Delsarte–Yudin bounds for 42 particles on the sphere S⁷ with the double-Gaussian potential exp(−r²) − 0.5 exp(−3r²)

N = 42 classical particles lie on the unit sphere in ℝ⁸, and r is the chord between two. The energy E sums exp(−r²) − 0.5 exp(−3r²) over all 861 pairs, and E₀ is its minimum. Particles may coincide.

Bounds are rounded outwards (lower ones down, upper ones up). Gaps and the slack on the trial come from the printed bounds, and shares of the slack are rounded so that they add up.

Write exp(−r²) − 0.5 exp(−3r²) as f(t), with t = x·y = 1 − r²/2. The zonal polynomials of S⁷ are P₁ = t, P₂ = (8t² − 1)/7, P₃ = (10t³ − 3t)/7, P₄ = (40t⁴ − 20t² + 1)/21, P₅ = (56t⁵ − 40t³ + 5t)/21, … By the addition theorem, each structure factor S_k = 1 + (1/21) Σ_pairs P_k(t) is a sum of squares. For h = Σ c_k P_k,
E = 882 c₀ − 21 h(1) + Σ_pairs (f − h) + 21 Σ_(k≥1) c_k S_k,
so E₀ ≥ 882 c₀ − 21 h(1) if h ≤ f and c₁, c₂, … ≥ 0. Numerically f = 0.164 + 0.293 P₁ + 0.202 P₂ + 0.0420 P₃ − 0.0481 P₄ − 0.0632 P₅ − 0.0458 P₆ + … The negative P₄ term rules out h = f.

Linear programs find h, and interval arithmetic proves h ≤ f. The dual optimum (uncertified) gives a particle w partners at each contact point t, and its first negative S_k shows the least degree worth trying next.
degree | t (w) with w ≥ 0.01 | f(t) | lower bound | next S_k ≤ −0.002 (k ≤ 14) | seconds
1 | −0.024 (41) | 0.128 | 110.0 | S₂ = −4.8 | 0.05
2 | −1 (0.31), −0.112 (37.2), 1 (3.5) | 0.018, 0.108, 0.5 | 120.66 | – | 0.03

The best of 300 descents puts the particles on 16 sites, to within r = 0.02: 10 sites holding 3 and 6 sites holding 2. Pairs of sites lie at t = −0.995 (×6), −0.991 (×2), −0.041 (×15), −0.024 (×24), 0.0003 (×30), 0.004 (×4), 0.031 (×24), 0.049 (×15). Its S_k start 0.0018, 0.038, 0.27, 6.9, 0.23, 4.4. Its verified energy gives 120.66 ≤ E₀ ≤ 121.68. Random positions average 141.59, so the correlation energy (the amount that the upper bound saves) is 19.91. Relative to the correlation energy, the gap is 59% at degree 1 and 5.1% at 2.

A short certificate is exactly
h = 0.1486 + 0.241 P₁ + 0.11 P₂,
with h ≤ f proved on 8 subintervals. It has h(1) = 0.4996 against f(1) = 0.5, so E₀ ≥ 120.57. Its slack on the trial is 1.11. From unrounded values, the S_k supply 8.8% of that, including S₂ (8.0%). The table shares out the rest, assigning the trial's pairs to the nearest local minimum of f − h.
t | P₁, P₂ | f | h | pairs | share of slack
−1 | −1, 1 | 0.0183 | 0.0176 | 54 | 4.9%
−0.11 | −0.11, −0.129 | 0.1080 | 0.1079 | 771 | 85.0%
1 | 1, 1 | 0.5000 | 0.4996 | 36 | 1.3%

The same h gives E₀ ≥ 0.0743N² − 0.2498N for every N.
N | lower | trial's sites × occupancy | upper
40 | 108.888 | 8×3 + 8×2 | 109.827
41 | 114.65 | 9×3 + 7×2 | 115.69
42 | 120.57 | 10×3 + 6×2 | 121.68
43 | 126.63 | 11×3 + 5×2 | 127.81
44 | 132.85 | 12×3 + 4×2 | 134.08

Must particles come close? If all pairs have r ≥ r₀, h ≤ f is only needed there, and degree 14 gives E ≥ 120.79 for r₀ = 0.05, E ≥ 121.17 for r₀ = 0.1 and E ≥ 122.38 for r₀ = 0.2. The last exceeds the upper bound, so every ground state has a pair with r < 0.2.